Testing whether energies add for a cubic-plus-quartic potential on the line

(a) A particle on the line has H = −d²/dx² + V with V = x⁴ + 4|x|³ (ħ²/2m = 1). E₀ is its lowest energy. The ground state has no node, so work among even states. By symmetry all formulas are written for x > 0. Let e₁ and e₂ be the corresponding energies with V replaced by V₁ = x⁴ and by V₂ = 4x³. Prove or refute the claim E₀ ≥ e₁ + e₂.
(b) A particle on the line has H = −d²/dx² + V with V = x⁴ + 4|x|³ (ħ²/2m = 1). E₀ is its lowest energy among odd states. Writing ψ = xf(|x|) makes f a radial function in 3 dimensions, with ∇²f = f″ + 2f′/x and weight x². Below, x stands for |x|. Let e₁ and e₂ be the corresponding energies with V replaced by V₁ = x⁴ and by V₂ = 4x³. Prove or refute the claim E₀ ≥ e₁ + e₂.

Bounds are rounded outwards (lower ones down, upper ones up). Percentages and bounds on e₁ + e₂ come from the rounded numbers as printed.

(a) Adding the two Hamiltonians counts the kinetic energy twice, so the claim is not automatic. For real W(x), integrating ‖ψ′ + Wψ‖² by parts gives H = A†A + U, with A = d/dx + W and U = V + W′ − W² (W(0) = 0 leaves no boundary term). As A†A ≥ 0, H ≥ inf U, and a number lies under U if the difference can be written with no negative term.

For V₁. With W = ax, U = x⁴ − a²x² + a, and inf U is largest near a = 1.00. For W = x,
  W′ = 1 and W² = x²
  U = x⁴ − x² + 1
  U − 3/4 = x⁴ − x² + 1/4 = (x² − 1/2)² ≥ 0
so e₁ ≥ 3/4 = 0.75.

For V₂. With W = ax, U = 4x³ − a²x² + a, and inf U is largest near a = 1.78. For W = 5x/3,
  W′ = 5/3 and W² = 25x²/9
  U = 4x³ − 25x²/9 + 5/3
  U − 22/15 = 4x³ − 25x²/9 + 1/5 = (x − 9/20)²(4x + 151/720) + (49/80)(x − 71/140)² ≥ 0
so e₂ ≥ 22/15 > 1.46.

For V. The state ψ = e^(−a²x²/2) has ⟨xⁿ⁺²⟩/⟨xⁿ⟩ = (n + 1)/(2a²) and ⟨x⟩ = 1/(√π·a), and kinetic energy a²/2. So ⟨H⟩ = a²/2 + 3/(4a⁴) + 4/(√π·a³), which has a minimum near a = 1.54, and a = 3/2 gives E₀ ≤ 9/8 + 4/27 + 32/(27√π) < 1.95.

So E₀ ≤ 1.95 < 2.21 ≤ e₁ + e₂, and the claim is false. Numerically (uncertified) e₁ ≈ 1.060, e₂ ≈ 1.781 and E₀ ≈ 1.922, so the sum is off by 48% of the zero-point energy.

(b) For real W(x), integrating ‖f′ + Wf‖² by parts gives H = A†A + U, with A = d/dx + W and U = V + div W − W², where div W = W′ + 2W/x (it is enough to treat f that vanish near x = 0).

For V₁. With W = ax, U = x⁴ − a²x² + 3a, and inf U is largest near a = 1.44. For W = 3x/2,
  div W = 9/2 and W² = 9x²/4
  U = x⁴ − 9x²/4 + 9/2
  U − 207/64 = x⁴ − 9x²/4 + 81/64 = (x² − 9/8)² ≥ 0
so e₁ ≥ 207/64 > 3.23.

For V₂. With W = ax, U = 4x³ − a²x² + 3a, and inf U is largest near a = 2.22. For W = 2x,
  div W = 6 and W² = 4x²
  U = 4x³ − 4x² + 6
  U − 27/5 = 4x³ − 4x² + 3/5 = (x − 2/3)²(4x + 4/3) + 1/135 ≥ 0
so e₂ ≥ 27/5 = 5.4.

For V. The state f = e^(−a²x²/2) has ⟨xⁿ⁺²⟩/⟨xⁿ⟩ = (n + 3)/(2a²) and ⟨x⟩ = 2/(√π·a), and kinetic energy 3a²/2. So ⟨H⟩ = 3a²/2 + 15/(4a⁴) + 16/(√π·a³), which has a minimum near a = 1.65, and a = 5/3 gives E₀ ≤ 25/6 + 243/500 + 432/(125√π) < 6.61.

So E₀ ≤ 6.61 < 8.63 ≤ e₁ + e₂, and the claim is false. Numerically (uncertified) e₁ ≈ 3.800, e₂ ≈ 6.008 and E₀ ≈ 6.566, so the sum is off by 49% of the height above the bottom of the well.